The scattering parameter of the potential (1 + r)e^(−r) in two dimensions, |m| = 1, bounded by its Born series

In the continuum in two dimensions, H = −∇² + g v(r) (ħ = 1, mass ½), with v(r) = (1 + r)e^(−r). At zero energy and |m| = 1 the radial function R approaches r − a/r. How tightly do N Born terms confine a at g = 8 and g = −1.1, and what changes with |m| = 2?

Bounds are rounded outwards (lower ones down, upper ones up), as is the limit on the eigenvalues x, but coefficients in formulas go to the nearest. Percentages, except shares of μ, come from the printed numbers.

In the Born series a = m₀g − m₁g² + m₂g³ − …, each order inserts v and the zero-energy Green function min(r, s)/(2 max(r, s)) once more. Piecewise Taylor polynomials enclose these nested integrals in 0.4 s:

m₀ = ∫ r³ v dr/2 = 15
m₁ ≈ 9.375000, m₂ ≈ 7.325653, m₃ ≈ 5.987431, m₄ ≈ 4.949965, m₅ ≈ 4.105272, m₆ ≈ 3.407834

These are moments of a positive measure μ on the eigenvalues x of the Birman–Schwinger kernel K = √v (−∇²)⁻¹ √v, and a = ∫ g dμ/(1 + gx). Here Tr K = 3/2 = 1.5 and Tr K² ≈ 0.77221, which exceeds each x², so 0 < x < 1/1.13. For g > −1.13, Jensen's inequality for dμ shows that 15.0000g/(1 + 0.625000g) is below a for repulsion and above it for attraction. For x dμ it gives a ≤ 15.0000g − 9.37500g²/(1 + 0.781403g). For (1 − 1.13x)dμ, whose mean is (m₁ − 1.13m₂)/(m₀ − 1.13m₁) ≈ 0.248967, it gives a ≥ 6.13114g/(1 + 0.248967g) + 8.86886g/(1 + 100g/113). With m₀m₂ − m₁² ≈ 21.994, m₀m₃ − m₁m₂ ≈ 21.133 and m₁m₃ − m₂² ≈ 2.4670, the two-point Gauss rule sharpens the first formula to (15.0000g + 5.03801g²)/(1 + 0.960867g + 0.112165g²). Decimals are shown rounded, while these formulas, the Born sums and the bounds use unrounded ones. The tables use such rules for N moments, fixing nodes at the ends of the range as needed (Radau, Lobatto), and gaps are relative to a as found by direct integration.

At g = 8 the series diverges, its radius being below m₀/m₁ ≈ 1.600:
N | Born sum | lower | upper | gap
1 | 120.0 | 14.8 | 120.0 | 360%
2 | −480.0 | 19.9 | 45.8 | 89%
3 | 3271 | 25.1 | 37.3 | 42%
4 | −21250 | 27.8 | 33.7 | 20%
5 | 140900 | 28.2 | 29.81 | 5.5%
6 | −935200 | 29.154 | 29.68 | 1.8%
7 | 6212000 | 29.171 | 29.268 | 0.33%
Direct integration (uncertified) gives 29.245, so the upper bound has 76% of the slack at N = 4.

At g = −1.1 the sector has no bound state, since 1.1 < 1.13:
N | Born sum | lower | upper | gap
1 | −16.50 | −622 | −16 | 438%
2 | −27.84 | −444 | −52 | 283%
3 | −37.59 | −377 | −97 | 202%
4 | −46.36 | −333 | −132.0 | 145%
5 | −54.33 | −237 | −137.66 | 72%
6 | −61.61 | −158 | −138.305 | 14%
7 | −68.25 | −139.5 | −138.3386 | 0.84%
Direct integration (uncertified) gives −138.3405, so the four-term sum misses by 66% and the Gauss rule by 4.6%.

With |m| = 2, R approaches r² − a/r²:
m₀ = ∫ r⁵ v dr/4 = 210
m₁ ≈ 24.60938, m₂ ≈ 5.370283, m₃ ≈ 1.386947
Now Tr K = 3/4 = 0.75 and Tr K² ≈ 0.10977, so 0 < x < 1/3. For g > −3, 167.541g/(1 + 0.0624103g) + 42.4593g/(1 + g/3) ≤ a ≤ 210.000g − 24.6094g²/(1 + 0.218221g). At g = 8 that is 986 ≤ a ≤ 1107, around the integrated 1043, a gap of 12% instead of 42%. The Gauss rule (210.000g + 39.3793g²)/(1 + 0.304708g + 0.0101352g²) gives a ≥ 1027. Numerically, the largest x is 1/3.494 instead of 1/1.204, and its share of μ 26% instead of 69%.

Where the rounded working above lands on a short decimal, the bound is taken one unit further out, to allow for the digits not shown.